Sums of squares for a spin-½ chain with XIX, ZZZ and XX terms

Each site n ∈ ℤ has a spin ½, with Pauli matrices Xₙ, Yₙ, Zₙ, and

H = Σₙ [−XₙXₙ₊₂ + ZₙZₙ₊₁Zₙ₊₂ + 2 XₙXₙ₊₁].

Bound the ground-state energy per site, e, by writing H as a constant plus squares.

Bounds are rounded outwards (lower ones down, upper ones up), but values after ≈ are rounded to the nearest. Gaps come from the printed numbers.

Term by term, e ≥ −4. Anticommuting terms do better: (Z₁Z₂Z₃ + 2X₃X₄)² = 5, which leaves −X₁X₃, so e ≥ −√5 − 1 ≥ −3.237.

A square A†A has a nonnegative mean, and a Pauli string's lies in [−1, 1]. Write ≃ for equality once summed over translates.
A = 11X₁ + 12X₂ − X₁X₂X₃ + iY₂Y₃Y₄ − 4iY₂Z₃Z₄ has A†A = 283 + 264X₁X₂ − 22X₂X₃ + 8X₃X₄ − 24X₁X₃ − 24Z₂Y₃Y₄ + 96Z₂Z₃Z₄ ≃ 283 + 250X₁X₂ − 24X₁X₃ − 24Z₁Y₂Y₃ + 96Z₁Z₂Z₃.
B = 8X₂ − 3X₃ − 3X₄ − 3iZ₁Y₂Z₃ + 8X₂X₃X₄ has B†B = 155 − 96X₂X₃ + 146X₃X₄ − 96X₂X₄ + 18Z₁Y₂Y₃ + 48Z₁Z₂Z₃ ≃ 155 + 50X₁X₂ − 96X₁X₃ + 18Z₁Y₂Y₃ + 48Z₁Z₂Z₃.
The summand of H is then ≃ (1/160) A†A + (1/120) B†B − 1469/480 + (1/48) X₁X₂ − (1/20) X₁X₃, so e ≥ −1469/480 − 1/48 − 1/20 = −501/160 ≈ −3.1313.

Matrix-product states of bond dimension χ give e ≤ −3.031 (χ = 2), −3.06279 (χ = 4) and −3.0630 (χ = 8 to 32). From its unrounded means, the best has ⟨A†A⟩ = 4.58 and ⟨B†B⟩ = 4.516. With their weights these contribute 0.0286 + 0.0376 = 0.0662 to its excess of about 0.0683 over −501/160, and the leftover strings the rest. The best product state found has −3.0000, which puts the correlation energy at about 0.0630. Gaps to −3.0630 below are fractions of that.

A semidefinite program finds the best squares built from all strings, of limited length, in a window of sites, with leftover terms of H bounded by their size:

most factors | most sites spanned | window | strings | e ≥ | gap | time
1 | 1 | 4 | 13 | −4 | 15× | 0.02 s
1 | 1 | 12 | 37 | −4 | 15× | 0.02 s
2 | 2 | 4 | 40 | −3.141 | 124% | 0.03 s
2 | 2 | 10 | 112 | −3.131 | 108% | 0.05 s
2 | 3 | 6 | 100 | −3.125 | 98% | 0.05 s
3 | 3 | 4 | 112 | −3.125 | 98% | 0.04 s
3 | 3 | 6 | 208 | −3.125 | 98% | 0.1 s
2 | 3 | 10 | 184 | −3.119 | 89% | 0.1 s
3 | 3 | 8 | 304 | −3.085 | 35% | 0.3 s
3 | 3 | 12 | 496 | −3.084 | 33% | 1 s
3 | 4 | 6 | 397 | −3.125 | 98% | 0.3 s
4 | 4 | 6 | 640 | −3.125 | 98% | 0.9 s
4 | 4 | 8 | 1024 | −3.0709 | 13% | 11 s

So −3.0709 ≤ e ≤ −3.0630. The lower bound comes from the row (4, 4, 8), by a separate certificate that is not printed. The row (3, 3, 8) falls from −3.085 to −3.087 when the squares may not use XₙZₙ₊₁Xₙ₊₂ anywhere, −3.087 without Zₙ, −3.087 without YₙXₙ₊₁, −3.087 without XₙYₙ₊₁, −3.086 without XₙYₙ₊₁Xₙ₊₂, −3.086 without ZₙXₙ₊₁, −3.086 without XₙZₙ₊₁ and −3.086 without Yₙ. Other strings, which it uses no more than these, were not tested.

uncertified mean | best row's optimum | trial state
XₙXₙ₊₂ | 0.960 | 0.968
ZₙZₙ₊₁Zₙ₊₂ | −0.151 | −0.127
XₙXₙ₊₁ | −0.980 | −0.984
ZₙYₙ₊₁Yₙ₊₂ | −0.147 | −0.125